Shooting with a truncated series for a quartic-plus-sextic potential on the line

(a) A particle on the line has H = −d²/dx² + V with V = x⁶/2 + 4x⁴ (ħ²/2m = 1). E₀ is its lowest energy. Enclose E₀ with a few terms of a Taylor series.
(b) As in (a), with V = x⁶/2 + 9x⁴.

Bounds are rounded outwards (lower ones down, upper ones up). Gaps and percentages come from the rounded numbers as printed.

(a) The ground state has no node, so work among even states. By symmetry all formulas are written for x > 0.

Solve (H − E)Pφ = 0 by a series P = Σcₙxⁿ with c₀ = 1, and cut it off, leaving (H − E)Pφ = Rφ. If P > 0 and R ≥ 0, Barta's inequality gives E₀ ≥ E. If R ≤ 0 up to a first zero of P, then Pφ cut off there is a trial state, and E₀ ≤ E.

With E = 3/2 and φ = e^(−x²/2), n(n − 1)cₙ = (2n − 9/2)cₙ₋₂ − cₙ₋₄ + 4cₙ₋₆ + (1/2)cₙ₋₈. So c₂ = (−1/2)/2 = −1/4, c₄ = (−7/8 − 1)/12 = −5/32 and c₆ = (−75/64 + 1/4 + 4)/30 = 197/1920. Stopping there,
  P = 197x⁶/1920 − 5x⁴/32 − x²/4 + 1 = (x² − 2)²(197x²/1920 + 1/4) + x⁴/240 + 163x²/480 > 0
  R = 197x¹²/3840 + 319x¹⁰/960 − 1637x⁸/1920 + 3211x⁶/3840 = x⁶(x² − 3/2)²(197x²/3840 + 3211/8640) + 3959x¹⁰/34560 + 6769x⁸/46080 ≥ 0
so E₀ ≥ 3/2 = 1.5.

With E = 9/5 and φ = e^(−3x²/2), n(n − 1)cₙ = (6n − 54/5)cₙ₋₂ − 9cₙ₋₄ + 4cₙ₋₆ + (1/2)cₙ₋₈. So c₂ = (6/5)/2 = 3/5, c₄ = (198/25 − 9)/12 = −9/100 and c₆ = (−567/250 − 27/5 + 4)/30 = −917/7500. Stopping there,
  P(2) = 1 + 12/5 − 36/25 − 14672/1875 < 0
  −R = 917x¹²/15000 + 8011x¹⁰/15000 − 2601x⁸/2500 + 10479x⁶/12500 = x⁶(x² − 1)²(917x²/15000 + 1969/3000) + 3167x⁸/15000 + 13649x⁶/75000 ≥ 0 up to x = 2
so E₀ ≤ 9/5 = 1.8.

So 1.50 ≤ E₀ ≤ 1.80, a gap of 17% of the zero-point energy. Numerically (uncertified) E₀ ≈ 1.744. On the same scale the lower bound misses it by 14%, and the upper by 3.2%.

(b) With E = 2 and φ = e^(−3x²/4), n(n − 1)cₙ = (3n − 13/2)cₙ₋₂ − (9/4)cₙ₋₄ + 9cₙ₋₆ + (1/2)cₙ₋₈. So c₂ = (−1/2)/2 = −1/4, c₄ = (−11/8 − 9/4)/12 = −29/96 and c₆ = (−667/192 + 9/16 + 9)/30 = 1169/5760. Stopping there,
  P = 1169x⁶/5760 − 29x⁴/96 − x²/4 + 1 = (x² − 3/2)²(1169x²/5760 + 589/1920) + 547x²/2560 + 793/2560 > 0
  R = 1169x¹²/11520 + 3217x¹⁰/1920 − 8449x⁸/2560 + 5717x⁶/2304 = x⁶(x² − 1)²(1169x²/11520 + 541/288) + 909x⁸/2560 + 463x⁶/768 ≥ 0
so E₀ ≥ 2.

With E = 7/3 and φ = e^(−3x²/2), n(n − 1)cₙ = (6n − 34/3)cₙ₋₂ − 9cₙ₋₄ + 9cₙ₋₆ + (1/2)cₙ₋₈. So c₂ = (2/3)/2 = 1/3 and c₄ = (38/9 − 9)/12 = −43/108. Stopping there,
  P(2) = 1 + 4/3 − 172/27 < 0
  −R = 43x¹⁰/216 + 41x⁸/12 − 85x⁶/12 + 619x⁴/162 = x⁴(x² − 1)²(43x²/216 + 103/27) + 25x⁶/72 + x⁴/162 ≥ 0 up to x = 2
so E₀ ≤ 7/3 < 2.34.

So 2.00 ≤ E₀ ≤ 2.34, a gap of 15% of the zero-point energy. Numerically (uncertified) E₀ ≈ 2.234. On the same scale the lower bound misses it by 10%, and the upper by 4.7%.